Delsarte–Yudin bounds for 56 pure states on ℂP² with the double-Gaussian potential exp(−4r²) − 0.5 exp(−12r²)

N = 56 pure states of a system with 3 levels act as classical particles. Unit vectors x and y have the distance r = √(1 − |⟨x,y⟩|²). The energy E sums exp(−4r²) − 0.5 exp(−12r²) over all 1540 pairs, and E₀ is its minimum. Particles may coincide.

Bounds are rounded outwards (lower ones down, upper ones up). Gaps and the slack on the trial come from the printed bounds.

Write exp(−4r²) − 0.5 exp(−12r²) as f(t), with t = |⟨x,y⟩|². The zonal polynomials of ℂP² are P₁ = (3t − 1)/2, P₂ = (10t² − 8t + 1)/3, P₃ = (35t³ − 45t² + 15t − 1)/4, P₄ = (126t⁴ − 224t³ + 126t² − 24t + 1)/5, P₅ = (462t⁵ − 1050t⁴ + 840t³ − 280t² + 35t − 1)/6, … By the addition theorem, each structure factor S_k = 1 + (1/28) Σ_pairs P_k(t) is a sum of squares. For h = Σ c_k P_k,
E = 1568 c₀ − 28 h(1) + Σ_pairs (f − h) + 28 Σ_(k≥1) c_k S_k,
so E₀ ≥ 1568 c₀ − 28 h(1) if h ≤ f and c₁, c₂, … ≥ 0. Numerically f = 0.107 + 0.295 P₁ + 0.225 P₂ + 0.0486 P₃ − 0.0460 P₄ − 0.0575 P₅ − 0.0387 P₆ + … The negative P₄ term rules out h = f.

Linear programs find h, and interval arithmetic proves h ≤ f. The dual optimum (uncertified) gives a particle w partners at each contact point t, and its first negative S_k shows the least degree worth trying next.
degree | t (w) with w ≥ 0.01 | f(t) | lower bound | next S_k ≤ −0.002 (k ≤ 20) | seconds
1 | 0.321 (55) | 0.066 | 101.7 | S₂ = −8.9 | 0.07
2 | 0 (16.3), 0.444 (37.8), 1 (0.88) | 0.018, 0.108, 0.5 | 134.53 | S₃ = −3.6 | 0.06
3 | 0 (14), 0.4 (38.9), 1 (2.1) | 0.018, 0.09, 0.5 | 135.10 | S₅ = −0.45 | 0.07
5 | 0.006 (14.5), 0.403 (38.4), 1 (2.1) | 0.019, 0.091, 0.5 | 135.23 | – | 0.08

The best of 300 descents puts the particles on 18 sites, to within r = 0.02: 4 sites holding 4, 12 sites holding 3 and 2 sites holding 2. Between sites t runs from 4×10⁻⁵ to 0.536. Its S_k start 0.0097, 0.045, 0.87, 8.2, 0.57, 3.3. Its verified energy gives 135.23 ≤ E₀ ≤ 136.56. Random positions average 164.18, so the correlation energy (the amount that the upper bound saves) is 27.62. Relative to the correlation energy, the gap is 126% at degree 1, 7.3% at 2, 5.3% at 3 and 4.8% at 5.

A short certificate is exactly
h = 0.09506 + 0.2465 P₁ + 0.1476 P₂ + 0.0108 P₃,
with h ≤ f proved on 10 subintervals. It has h(1) = 0.49996 against f(1) = 0.5, so E₀ ≥ 135.05. Its slack on the trial is 1.51. From unrounded values, the S_k supply 34.4% of that, including S₁ (4.5%), S₂ (12.4%) and S₃ (17.5%). The table shares out the rest, assigning the trial's pairs to the nearest local minimum of f − h.
t | P₁, P₂, P₃ | f | h | pairs | share of slack
0 | −0.5, 0.333, −0.25 | 0.01831 | 0.01831 | 395 | 16.7%
0.4 | 0.1, −0.2, 0.01 | 0.09034 | 0.09030 | 1083 | 48.7%
1 | 1, 1, 1 | 0.50000 | 0.49996 | 62 | 0.2%

The same h gives E₀ ≥ 0.04753N² − 0.24998N for every N.
N | lower | trial's sites × occupancy | upper
54 | 125.09 | 1×4 + 14×3 + 4×2 | 126.50
55 | 130.02 | 2×4 + 13×3 + 4×2 | 131.71
56 | 135.05 | 4×4 + 12×3 + 2×2 | 136.56
57 | 140.17 | 2×4 + 14×3 + 3×2 + 1×1 | 142.12
58 | 145.39 | 4×4 + 12×3 + 3×2 | 147.05

Must particles come close? If all pairs have r ≥ r₀, h ≤ f is only needed there, and degree 20 gives E ≥ 135.31 for r₀ = 0.02, E ≥ 135.69 for r₀ = 0.05 and E ≥ 136.98 for r₀ = 0.1. The last exceeds the upper bound, so every ground state has a pair with r < 0.1.